Two qubits with Heisenberg exchange, and one mode with transverse coupling

With Pauli matrices X, Y, Z and an untruncated oscillator a, in units of a's quantum,
H = Z₁ + Z₂ + 0.25(X₁X₂ + Y₁Y₂ + Z₁Z₂) + a†a + 0.5X₂(a + a†).
Bound the ground energy E from below, by sums of squares and by constraints on the ground state's moments.

Bounds are rounded outwards (lower ones down, upper ones up). Gaps and percentages come from the printed numbers, unless stated otherwise.

H is real and commutes with Z₁Z₂(−1)^(a†a). A Ritz state with up to 6 quanta gives E ≤ −1.86105453, which is S ≈ 0.111 below the uncoupled level at −1.750. Dropping the square A†A with A = 0.5X₂ + a leaves −0.25 + Z₁ + Z₂ + 0.25(X₁X₂ + Y₁Y₂ + Z₁Z₂), so E ≥ −2.0000, a gap of 1.3 S.

Any other squares A†A may be dropped too, if what remains acts on the qubits alone. Letting A combine a, a† and qubit operators of the same symmetry gives −1.8674, closing 95% of that gap. Further terms in A, the best pair first, with the runners-up in brackets:
Z₁Z₂a and Z₁Z₂a†: −1.86142, 99.7% closed (in their place, the pair with Z₂a would reach about −1.86150 and that with Y₁Y₂a −1.86522).

Pruned and rounded, such a certificate is H = R + Σ Qᵢⱼvᵢ†vⱼ, with Q positive semidefinite and given by its lower triangle:
v = (X₂, iY₂, a, a†),
Q = [0.434; −0.333, 0.297; 0.371, −0.127, 0.941; 0.129, −0.127, 0, 0.059].
Expanding reproduces H's terms with oscillators, here up to adjoints:
X₂a: 0.371 + 0.129 = 0.5
a†a: 0.941 + 0.059 = 1
iY₂a: 0.127 − 0.127 = 0
What remains is R = −0.79 + Z₁ + 0.334Z₂ + 0.25(X₁X₂ + Y₁Y₂ + Z₁Z₂), whose lowest eigenvalue gives E ≥ −1.874. This short version closes 91% of the first gap.

Allowing every A that is linear in the oscillator is the same as minimizing ⟨H⟩ over moments of degree 2 with all ⟨A†A⟩ ≥ 0, and gives −1.86127. An eigenstate also has ⟨[H, O]⟩ = 0, which that optimum violates. Of the most violated cases, these four gain most, with shares from unrounded bounds:
[H, X₁X₂a²] = −X₁a − 2X₁X₂a² + 2i(X₁Y₂a² + Y₁X₂a²) has the mean −0.041. Imposed alone, it closes 58% of what is left.
[H, iY₁X₂a²] = −iY₁a − 0.5(Z₁a² − Z₂a²) + 2(X₁X₂a² − Y₁Y₂a²) − 2iY₁X₂a² has the mean 0.036. Imposed alone, it closes 52% of what is left.
[H, iY₁X₂a†a] = 0.5i(Y₁a − Y₁a†) − 0.5(Z₁a†a − Z₂a†a) + 2(X₁X₂a†a − Y₁Y₂a†a) has the mean 0.0095. Imposed alone, it closes 52% of what is left.
[H, X₁Z₂a] = −0.5iX₁Y₂ + 0.5i(Y₁a − Y₂a) − X₁Z₂a + 2iY₁Z₂a − i(X₁Y₂a² + X₁Y₂a†a) has the mean 0.0095. Imposed alone, it closes 17% of what is left.
A ground state has ⟨O†[H, O]⟩ ≥ 0 as well, since O cannot lower its energy. One case limits the fourth moment:
O = a²: ⟨X₂a†²a + 2a†²a²⟩ ≤ 0.

In the table O runs over the products whose commutator fits the degree, and ⟨Oᵢ†[H, Oⱼ]⟩ is a positive matrix.
constraints | moments | lower bound | gap/S | time
degree 2: squares | 27 | −1.86127 | 0.0019 | 10 ms
and [H, O] | 27 | −1.86105489 | 3.2e-6 | 20 ms
and O†[H, O] | 27 | −1.86105455 | 1.8e-7 | 60 ms
degree 4: squares alone | 65 | −1.86127 | 0.0019 | 40 ms
and O†[H, O] for O = a² | 65 | −1.86105500 | 4.2e-6 | 40 ms
and [H, O] | 65 | −1.86105455 | 1.8e-7 | 40 ms
and O†[H, O] | 65 | −1.86105455 | 1.8e-7 | 90 ms
Squares of degree 4 alone gain nothing, as their quartic terms cannot cancel. The solver's residuals are bounded with the ground state's ‖aᵏψ‖ ≤ 0.5ᵏ, which follows from taking those powers for O. Maximizing ⟨H⟩ under the last row's constraints gives E ≤ −1.8610545 with no trial state.

With ⟨H⟩ held below the Ritz bound, the sixth row encloses these moments of the equal mixture of ground states:
moment | first row's optimum (uncertified) | proved
⟨Z₁⟩ | −0.996 | [−0.9961, −0.9960]
⟨Z₂⟩ | −0.906 | [−0.9062, −0.9061]
⟨X₁X₂⟩ | −0.030 | [−0.0303, −0.0302]
⟨Y₁Y₂⟩ | −0.007 | [−0.0078, −0.0077]
⟨Z₁Z₂⟩ | 0.902 | [0.9023, 0.9024]
⟨X₂a⟩ | −0.239 | [−0.2369, −0.2368]
⟨a²⟩ | 0.119 | [0.1184, 0.1185]
⟨a†a⟩ | 0.063 | [0.0619, 0.0620]